Choosing moments to bound the energy of a seven-site cluster with 11 bonds in the attractive Hubbard model

The seven sites have one orbital each, and the 11 bonds are 1–2–3–4–5–6, 1–3, 1–6, 2–5, 3–6, 3–7 and 5–7. The Hamiltonian is H = −t Σ hᵢⱼ + U Σ nᵢ↑nᵢ↓, where hᵢⱼ = Σσ (c†ᵢσ cⱼσ + h.c.) hops along a bond. Here t = 1 and U = −6, so energies are in units of t.

E₀ is the lowest energy of this finite lattice model with four electrons. Which of 12 families of constraints raise a lower bound on it most cheaply?

Bounds are rounded outwards (lower ones down, upper ones up). Unless stated otherwise, gaps and percentages come from the printed numbers.

The one-electron levels are −3.335, −0.907, 0 (three times), 1.393 and 2.849, so four free electrons close a shell below a gap of 0.907, at a total of −8.48. With the interaction, the best determinant found gives E₀ ≤ −14.8743, and a Lanczos vector of spin 0 over 441 determinants gives E₀ ≤ −15.5294. Their difference, 0.6551, serves as the correlation energy.

A ground state makes the matrix ⟨A†B⟩ positive semidefinite for A, B in any list of operators, and has ⟨A†(Σnᵢ − 4)⟩ = 0, so the least ⟨H⟩ under these conditions is a lower bound. The first list has 1, cᵢσ, nᵢ, nᵢ↑nᵢ↓, cᵢ↑cᵢ↓, the spins Sᵢ and their adjoints. Averaging over spin rotations and the four permutations of the sites that preserve H leaves 92 unknown moments, and the bound is −20.4835, which up to rounding is the free value plus U for two pairs. No state has the optimal moments found. They make site 5 empty, single and double with probabilities p₀ = 0.598, p₁ = 0.000 and p₂ = 0.402, for which Cauchy–Schwarz limits √(⟨h₂₅⟩² + ⟨h₄₅⟩² + ⟨h₅₆⟩² + ⟨h₅₇⟩²) to √(8p₁)(√p₀ + √p₂) = 0.00, yet they have √(0.217² + 1.260² + 0.217² + 1.260²) = 1.81.

At site 1 the equations of motion are
  [c₁↑, H] = −c₂↑ − c₃↑ − c₆↑ − 6n₁↓c₁↑,
  [n₁↓c₁↑, H] = −6n₁↓c₁↑ − (n₁↓c₂↑ − S⁻₁c₂↓ + c†₂↓c₁↑c₁↓) − (n₁↓c₃↑ − S⁻₁c₃↓ + c†₃↓c₁↑c₁↓) − (n₁↓c₆↑ − S⁻₁c₆↓ + c†₆↓c₁↑c₁↓).
They suggest some of these 12 candidates, each taken together with adjoints, spin-rotated images and i ↔ j:
- Hubbard operators: nᵢ↓cᵢ↑ on the 7 sites
- bond hops: c†ᵢσ cⱼσ′ on the 11 bonds
- bond pairs: cᵢσ cⱼσ′ on the 11 bonds
- spin-dressed electrons: Sᶻᵢcⱼ↑ + S⁻ᵢcⱼ↓ on the 11 bonds
- charge-dressed electrons: nᵢcⱼ↑ on the 11 bonds
- pair-dressed holes: c†ⱼ↓cᵢ↑cᵢ↓ on the 11 bonds
- exchange operators: Sᵢ·Sⱼ on the 11 bonds
- spin twists: Sᵢ×Sⱼ on the 11 bonds
- distant charge dressings: nᵢcₖ↑ on the 10 pairs i, k two bonds apart
- distant pair dressings: c†ₖ↓cᵢ↑cᵢ↓ on the 10 pairs i, k two bonds apart
- two-site density matrices: ρ ⪰ 0 on the 11 bonds
- three-site density matrices: ρ ⪰ 0 on the 23 connected triples

Each round tries every candidate left. The table gives the share of the remaining gap that it closes, and in brackets the moments that it adds. Of those that close at least 2% and a third of the round's largest share, the best per added moment is kept. A row ends when its family is kept. We stop after six rounds. Figures for sets whose bounds aren't printed use unrounded values.

candidate | round 1 | round 2 | round 3 | round 4 | round 5 | round 6
Hubbard operators | 87% (34) | 76% (16)
bond hops | 69% (151) | 50% (139) | 0.1% (139) | 3% (116) | 4% (116) | 1% (82)
bond pairs | 0% (83) | 6% (71) | 0% (71) | 0% (71) | 0.4% (51) | 0% (37)
spin-dressed electrons | 54% (146) | 18% (128) | 12% (168) | 10% (270) | 13% (339) | 34% (349)
charge-dressed electrons | 0% (142) | 6% (124) | 34% (164) | 33% (155) | 58% (232)
pair-dressed holes | 0% (131) | 17% (119) | 21% (165) | 25% (267) | 29% (308) | 66% (207)
exchange operators | 0% (67) | 0.4% (67) | 0% (67) | 0% (67) | 0% (67) | 0% (67)
spin twists | 0% (24) | 16% (24) | 0% (24) | 0% (24) | 0% (24) | 0% (24)
distant charge dressings | 0% (107) | 1% (107) | 32% (120)
distant pair dressings | 0% (99) | 10% (99) | 23% (127) | 48% (176)
two-site density matrices | 48% (18)
three-site density matrices | 78% (720) | 57% (702) | 52% (686) | 41% (652) | 27% (618) | 29% (493)

round | added | moments | largest block | seconds for the kept set | E₀ ≥ | gap/correlation energy
1 | two-site density matrices | 110 | 10 | 0.1 | −18.0858 | 390%
2 | Hubbard operators | 126 | 10 | 0.1 | −16.1413 | 93%
3 | distant charge dressings | 246 | 20 | 0.2 | −15.9473 | 64%
4 | distant pair dressings | 422 | 30 | 0.3 | −15.7479 | 33%
5 | charge-dressed electrons | 654 | 37 | 0.7 | −15.6210 | 14%
6 | pair-dressed holes | 861 | 49 | 1.2 | −15.5607 | 4.8%

The pair-dressed holes work together with the two-site density matrices: they raise the bound by under 0.001 in round 1, but by 0.444 in round 2. Once the Hubbard operators are in, the gain from three-site density matrices falls from 1.466 to 0.318. Leaving one family out of the final set multiplies its gap by 1.00 (two-site density matrices), 1.81 (Hubbard operators), 1.72 (distant charge dressings), 1.73 (distant pair dressings), 5.0 (charge-dressed electrons) and 2.9 (pair-dressed holes).

Here are some uncertified moments of the optima found, beside the symmetry-averaged trial state's.

moment | round 1 | round 2 | round 6 | trial state
⟨n₁⟩ | 0.805 | 0.632 | 0.744 | 0.742
⟨n₂⟩ | 0.419 | 0.484 | 0.319 | 0.304
⟨n₃⟩ | 0.706 | 0.731 | 0.801 | 0.816
⟨n₄⟩ | 0.427 | 0.429 | 0.307 | 0.287
⟨n₅⟩ | 0.798 | 0.811 | 1.202 | 1.260
⟨n₁↑n₁↓⟩ | 0.352 | 0.247 | 0.294 | 0.293
⟨n₂↑n₂↓⟩ | 0.169 | 0.186 | 0.103 | 0.096
⟨n₃↑n₃↓⟩ | 0.307 | 0.268 | 0.307 | 0.314
⟨n₄↑n₄↓⟩ | 0.182 | 0.181 | 0.117 | 0.108
⟨n₅↑n₅↓⟩ | 0.362 | 0.340 | 0.530 | 0.560
⟨h₁₂⟩ | 0.753 | 0.638 | 0.578 | 0.566
⟨h₁₃⟩ | 0.721 | 0.810 | 0.946 | 0.962
⟨h₂₃⟩ | 0.625 | 0.636 | 0.597 | 0.596
⟨h₂₅⟩ | 0.716 | 0.528 | 0.422 | 0.417
⟨h₃₄⟩ | 0.696 | 0.502 | 0.333 | 0.320

The mean occupations per one-electron orbital, each rounded on its own, are:

level | round 1 | round 2 | round 6 | trial state
−3.335 | 1.971 | 1.821 | 1.719 | 1.714
−0.907 | 1.374 | 0.878 | 1.081 | 1.083
0.000 | 0.202 | 0.384 | 0.302 | 0.298
1.393 | 0.046 | 0.114 | 0.174 | 0.177
2.849 | 0.002 | 0.034 | 0.121 | 0.131

With the multipliers checked in interval arithmetic, the families kept give −15.5607 ≤ E₀ ≤ −15.5294. For other values of U, here is the bracket with the first list and Hubbard operators, and the share of it that one more family closes.

U | −8 | −2 | 1 | 2 | 4 | 8 | 16
E₀ ≤ | −18.822 | −10.154 | −7.932 | −7.523 | −6.984 | −6.436 | −6.011
E₀ ≥ | −19.443 | −10.384 | −7.990 | −7.695 | −7.373 | −7.030 | −6.689
bond hops | 0% | 0% | 3% | 2% | 2% | 1% | 0.3%
bond pairs | 0% | 0% | 0% | 0% | 0% | 0% | 0%
spin-dressed electrons | 12% | 21% | 53% | 55% | 59% | 61% | 60%
charge-dressed electrons | 38% | 32% | 35% | 31% | 31% | 30% | 31%
pair-dressed holes | 18% | 18% | 21% | 15% | 12% | 9% | 6%
exchange operators | 0% | 0% | 0% | 0% | 0% | 0% | 0%
spin twists | 0% | 0% | 0% | 0% | 0% | 0% | 0%
distant charge dressings | 25% | 42% | 39% | 37% | 36% | 30% | 21%
distant pair dressings | 18% | 28% | 24% | 20% | 16% | 10% | 5%
two-site density matrices | 4% | 2% | 1% | 4% | 8% | 11% | 10%
three-site density matrices | 59% | 40% | 33% | 32% | 38% | 45% | 47%